Sharing the kinetic energy among the terms of the potential 4√r + 4r^(3/2) + r³ in two dimensions

In the continuum in two dimensions, H = −∇² + V(r) (ħ = 1, mass ½), with V(r) = 4√r + 4r^(3/2) + r³. Bound the lowest level E for |m| = 1, |m| = 2 and |m| = 4 by splitting H into three one-term problems. Errors, in brackets, are relative to the kinetic energy.

Bounds are rounded outwards (lower ones down, upper ones up), and the scaled levels ε are rounded down. Errors come from the printed numbers.

Give each term a share x of T = −∇². The lowest level of a sum is at least the sum of the lowest levels, which by scaling are 4^(4/5) x^(1/5) ε for 4√r, 4^(4/7) x^(3/7) ε for 4r^(3/2) and x^(3/5) ε for r³. Each ε is the level for coefficients of unit size. It depends on λ, where the centrifugal term is (λ² − ¼)/r². Validated node counts bound ε from below. The best shares make ⟨T⟩ equal in the pieces' own ground states. Next, λ²/r² can have its own shares y, so that a piece's kinetic part is proportional to x(−d²/dr² − 1/(4r²)) + yλ²/r², and its own λ is λ√(y/x). The best y make the pieces agree on ⟨1/r²⟩ too. Moments are uncertified, as is a piece's slack, which is its energy in the true state minus its lowest level. Errors are measured from the middle of the true level's interval.

For |m| = 1, λ = 1, and the true level has 12.668517 < E < 12.668518, ⟨T⟩ ≈ 4.78 and ⟨1/r²⟩ ≈ 2.44. With ε = 2.08626, 3.49335 and 4.78991, equal shares give 5.077 + 4.817 + 2.478, or E ≥ 12.37 (6.2%), and ⟨T⟩ ≈ 3.05, 6.19 and 4.46. Shares 0.19, 0.528 and 0.282 give 4.5370 + 5.8669 + 2.2412, or E ≥ 12.645 (0.49%), with ⟨T⟩ ≈ 4.78, 4.76 and 4.77, and ⟨1/r²⟩ ≈ 2.64, 2.45 and 2.28. With both kinds of share:
term | x | y | own λ | ε | level | ⟨1/r²⟩ | share of slack
4√r | 0.16 | 0.221 | 1.1753 | 2.16495 | 4.5490 | 2.44 | 43%
4r^(3/2) | 0.52 | 0.533 | 1.0124 | 3.51247 | 5.8605 | 2.44 | 7%
r³ | 0.32 | 0.246 | 0.87678 | 4.45361 | 2.2480 | 2.44 | 50%
This sums to E ≥ 12.657 (0.24%), so y removes 51% of the error. The radial function r exp(−½(r/b)²) has ⟨H⟩ ≈ 2/b² + 4.53201√b + 6.43344b^(3/2) + 3.32335b³. At b = 0.647 that is 4.77773 + 3.64538 + 3.34811 + 0.90010, so E ≤ 12.6714 (0.060%). The radial function r exp(−½(r/b)^1.9) has ⟨H⟩ ≈ 1.807005303/b² + 4.640367√b + 6.934607b^(3/2) + 3.902751b³. At b = 0.615 that is 4.777594 + 3.639066 + 3.344526 + 0.907813, so E ≤ 12.66900 (0.010%).

For |m| = 2, λ = 2, and the true level has 17.441661 < E < 17.441662, ⟨T⟩ ≈ 7.00 and ⟨1/r²⟩ ≈ 1.18. With ε = 2.48857, 4.98674 and 7.64711, equal shares give 6.056 + 6.877 + 3.956, or E ≥ 16.88 (8.0%), and ⟨T⟩ ≈ 3.63, 8.84 and 7.12. Shares 0.147, 0.503 and 0.35 give 5.14116 + 8.20260 + 4.07322, or E ≥ 17.416 (0.37%), with ⟨T⟩ ≈ 6.99, 6.99 and 6.98, and ⟨1/r²⟩ ≈ 1.25, 1.19 and 1.13. With both kinds of share:
term | x | y | own λ | ε | level | ⟨1/r²⟩
4√r | 0.11 | 0.165 | 2.4495 | 2.64121 | 5.14908 | 1.18
4r^(3/2) | 0.48 | 0.514 | 2.0696 | 5.08775 | 8.20255 | 1.18
r³ | 0.41 | 0.321 | 1.7697 | 6.97056 | 4.08261 | 1.18
This sums to E ≥ 17.4342 (0.11%), so y removes 71% of the error. The radial function r² exp(−½(r/b)²) has ⟨H⟩ ≈ 3/b² + 5.098514√b + 8.845977b^(3/2) + 5.815864b³. At b = 0.655 that is 6.992599 + 4.126333 + 4.689297 + 1.634324, so E ≤ 17.44256 (0.013%).

For |m| = 4, λ = 4, and the true level has 26.734364 < E < 26.734365, ⟨T⟩ ≈ 11.6 and ⟨1/r²⟩ ≈ 0.578. With ε = 3.08742, 7.78024 and 13.8888, equal shares give 7.51 + 10.73 + 7.18, or E ≥ 25.4 (12%), and ⟨T⟩ ≈ 4.51, 13.8 and 12.9. Shares 0.103, 0.455 and 0.442 give 5.9403 + 12.2592 + 8.5098, or E ≥ 26.709 (0.22%), with ⟨T⟩ ≈ 11.5, 11.5 and 11.6, and ⟨1/r²⟩ ≈ 0.601, 0.584 and 0.565. With both kinds of share:
term | x | y | own λ | ε | level | ⟨1/r²⟩
4√r | 0.07 | 0.111 | 5.0370 | 3.33885 | 5.94654 | 0.578
4r^(3/2) | 0.41 | 0.466 | 4.2644 | 8.13596 | 12.26008 | 0.578
r³ | 0.52 | 0.423 | 3.6077 | 12.6185 | 8.52334 | 0.578
This sums to E ≥ 26.7299 (0.038%), so y removes 82% of the error. The radial function r⁴ exp(−½(r/b)²) has ⟨H⟩ ≈ 5/b² + 5.868602√b + 13.1307468b^(3/2) + 11.99522b³. At b = 0.658 that is 11.548304 + 4.760446 + 7.008551 + 3.417322, so E ≤ 26.73463 (0.0023%).